Temple's inequality for a lattice exciton on a trigonal bipyramid

The bonds ⟨ij⟩ are 1–2, 1–3, 1–4, 1–5, 2–3, 2–4, 2–5, 3–4, 3–5. An electron hops with amplitude −t and a hole with −t′. They have energy U on the same site and V on bonded sites. Enclose the lowest eigenvalue E₀ for
  (a) t = 2; t′ = 3; U = −8; V = −1
  (b) t = 1 on 1–2, 1–3, 2–3 and 2 elsewhere; t′ = 4 on 1–2, 1–3, 2–3 and 1 elsewhere; U = −12; V = −1
  (c) t = 1; t′ = 1; U = −4; V = 0

Bounds on energies and overlaps are rounded outwards (lower ones down, upper ones up). Percentages come from the rounded numbers as printed.

(a) Let ψ depend on the particles' sites, in the order named. No off-diagonal element is positive, so by Perron–Frobenius some ground state is nonnegative and has every symmetry. Up to the site permutations (1 2 3), (1 2) and (4 5), the amplitudes (with their weights) are ψ₁ on [1,1] (3), ψ₂ on [1,2] (6), ψ₃ on [1,4] (6), ψ₄ on [4,1] (6), ψ₅ on [4,4] (2), ψ₆ on [4,5] (2). The weight w counts the configurations that share an amplitude. H is symmetric for the squared norm Σ wψ², and ⟨H⟩ = Σ wψ(Hψ)/Σ wψ². On the amplitudes, H acts as
  (Hψ)₁ = −8ψ₁ − 10ψ₂ − 6ψ₃ − 4ψ₄
  (Hψ)₂ = −5ψ₁ − 6ψ₂ − 6ψ₃ − 4ψ₄
  (Hψ)₃ = −3ψ₁ − 6ψ₂ − 5ψ₃ − 2ψ₅ − 2ψ₆
  (Hψ)₄ = −2ψ₁ − 4ψ₂ − 7ψ₄ − 3ψ₅ − 3ψ₆
  (Hψ)₅ = −6ψ₃ − 9ψ₄ − 8ψ₅
  (Hψ)₆ = −6ψ₃ − 9ψ₄

Delete row and column 2. What is left maps (3, 2, 3, 5, 3) to (−48, −35, −51, −79, −39), so none of its levels is below the smallest entry-by-entry ratio of the second vector to the first (Barta). By interlacing, the second level of these equations is at least β = −35/2. Then ⟨(H − E₀)(H − β)⟩ ≥ 0 gives E₀ ≥ ⟨H⟩ − σ²/(β − ⟨H⟩), for a state of variance σ² with ⟨H⟩ < β (Temple), while E₀ ≤ ⟨H⟩.

ψ = (4, 3, 2, 2, 2, 1) has Hψ = (−82, −58, −46, −43, −46, −30), and
  ⟨ψ|ψ⟩ = 48 + 54 + 24 + 24 + 8 + 2 = 160
  ⟨ψ|Hψ⟩ = −984 − 1044 − 552 − 516 − 184 − 60 = −3340
  ⟨Hψ|Hψ⟩ = 20172 + 20184 + 12696 + 11094 + 4232 + 1800 = 70178
So ⟨H⟩ = −3340/160 = −167/8 = −20.875 and σ² = 70178/160 − (3340/160)² ≈ 2.8469. In terms of the three sums, Temple's bound is (β⟨ψ|Hψ⟩ − ⟨Hψ|Hψ⟩)/(β⟨ψ|ψ⟩ − ⟨ψ|Hψ⟩), so E₀ ≥ [−(35/2)·(−3340) − 70178]/[−(35/2)·160 + 3340] = −2932/135 ≥ −21.7186.

ψ = (14, 10, 8, 8, 9, 6) has Hψ = (−292, −210, −172, −169, −192, −120), and
  ⟨ψ|ψ⟩ = 588 + 600 + 384 + 384 + 162 + 72 = 2190
  ⟨ψ|Hψ⟩ = −12264 − 12600 − 8256 − 8112 − 3456 − 1440 = −46128
  ⟨Hψ|Hψ⟩ = 255792 + 264600 + 177504 + 171366 + 73728 + 28800 = 971790
So ⟨H⟩ = −46128/2190 = −7688/365 ≤ −21.0630 and σ² = 971790/2190 − (46128/2190)² ≈ 0.0892. Then E₀ ≥ [−(35/2)·(−46128) − 971790]/[−(35/2)·2190 + 46128] ≥ −21.0881. This state's squared overlap with the ground state is at least (β − ⟨H⟩)/(β − E₀) (Eckart), and so by the lower bound at least 0.993.

Hence −21.0881 ≤ E₀ ≤ −21.0630, a gap of 0.19% of the trial energy's depth below the best unsymmetrized configuration (at −8). Numerically (uncertified) E₀ ≈ −21.0675, so the lower bound has 82% of the slack.

(b) Now
  (Hψ)₁ = −12ψ₁ − 10ψ₂ − 2ψ₃ − 4ψ₄
  (Hψ)₂ = −5ψ₁ − 6ψ₂ − 2ψ₃ − 4ψ₄
  (Hψ)₃ = −ψ₁ − 2ψ₂ − 3ψ₃ − 2ψ₅ − 2ψ₆
  (Hψ)₄ = −2ψ₁ − 4ψ₂ − 9ψ₄ − ψ₅ − ψ₆
  (Hψ)₅ = −6ψ₃ − 3ψ₄ − 12ψ₅
  (Hψ)₆ = −6ψ₃ − 3ψ₄

Delete row and column 2. What is left maps (3, 1, 2, 3, 1) to (−46, −14, −28, −48, −12), so β = −16.

ψ = (4, 2, 1, 2, 1, 0) has Hψ = (−78, −42, −13, −35, −24, −12), and
  ⟨ψ|ψ⟩ = 48 + 24 + 6 + 24 + 2 = 104
  ⟨ψ|Hψ⟩ = −936 − 504 − 78 − 420 − 48 = −1986
  ⟨Hψ|Hψ⟩ = 18252 + 10584 + 1014 + 7350 + 1152 + 288 = 38640
So ⟨H⟩ = −1986/104 = −993/52 ≤ −19.0961 and σ² = 38640/104 − (1986/104)² ≈ 6.8754. Then E₀ ≥ [−16·(−1986) − 38640]/[−16·104 + 1986] = −3432/161 ≥ −21.3168.

ψ = (15, 8, 3, 7, 5, 2) has Hψ = (−294, −157, −54, −132, −99, −39), and
  ⟨ψ|ψ⟩ = 675 + 384 + 54 + 294 + 50 + 8 = 1465
  ⟨ψ|Hψ⟩ = −13230 − 7536 − 972 − 5544 − 990 − 156 = −28428
  ⟨Hψ|Hψ⟩ = 259308 + 147894 + 17496 + 104544 + 19602 + 3042 = 551886
So ⟨H⟩ = −28428/1465 ≤ −19.4047 and σ² = 551886/1465 − (28428/1465)² ≈ 0.1686. Then E₀ ≥ [−16·(−28428) − 551886]/[−16·1465 + 28428] ≥ −19.4543. This state's squared overlap with the ground state is at least 0.985.

Hence −19.4543 ≤ E₀ ≤ −19.4047, a gap of 0.67% of the trial energy's depth below the best unsymmetrized configuration (at −12). Numerically E₀ ≈ −19.4160, so the lower bound has 77% of the slack.

(c) Now
  (Hψ)₁ = −4ψ₁ − 4ψ₂ − 2ψ₃ − 2ψ₄
  (Hψ)₂ = −2ψ₁ − 2ψ₂ − 2ψ₃ − 2ψ₄
  (Hψ)₃ = −ψ₁ − 2ψ₂ − 2ψ₃ − ψ₅ − ψ₆
  (Hψ)₄ = −ψ₁ − 2ψ₂ − 2ψ₄ − ψ₅ − ψ₆
  (Hψ)₅ = −3ψ₃ − 3ψ₄ − 4ψ₅
  (Hψ)₆ = −3ψ₃ − 3ψ₄

Delete row and column 2. What is left maps (2, 1, 1, 2, 1) to (−12, −7, −7, −14, −6), so β = −7.

ψ = (4, 2, 2, 2, 3, 1) has Hψ = (−32, −20, −16, −16, −24, −12), and
  ⟨ψ|ψ⟩ = 48 + 24 + 24 + 24 + 18 + 2 = 140
  ⟨ψ|Hψ⟩ = −384 − 240 − 192 − 192 − 144 − 24 = −1176
  ⟨Hψ|Hψ⟩ = 3072 + 2400 + 1536 + 1536 + 1152 + 288 = 9984
So ⟨H⟩ = −1176/140 = −42/5 = −8.4 and σ² = 9984/140 − (1176/140)² ≈ 0.7543. Then E₀ ≥ [−7·(−1176) − 9984]/[−7·140 + 1176] = −438/49 ≥ −8.9388.

ψ = (16, 10, 8, 8, 11, 6) has Hψ = (−136, −84, −69, −69, −92, −48), and
  ⟨ψ|ψ⟩ = 768 + 600 + 384 + 384 + 242 + 72 = 2450
  ⟨ψ|Hψ⟩ = −6528 − 5040 − 3312 − 3312 − 2024 − 576 = −20792
  ⟨Hψ|Hψ⟩ = 55488 + 42336 + 28566 + 28566 + 16928 + 4608 = 176492
So ⟨H⟩ = −20792/2450 ≤ −8.4865 and σ² = 176492/2450 − (20792/2450)² ≈ 0.0163. Then E₀ ≥ [−7·(−20792) − 176492]/[−7·2450 + 20792] = −5158/607 ≥ −8.4976. This state's squared overlap with the ground state is at least 0.992.

Hence −8.4976 ≤ E₀ ≤ −8.4865, a gap of 0.25% of the trial energy's depth below the best unsymmetrized configuration (at −4). Numerically E₀ ≈ −8.4880, so the lower bound has 86% of the slack.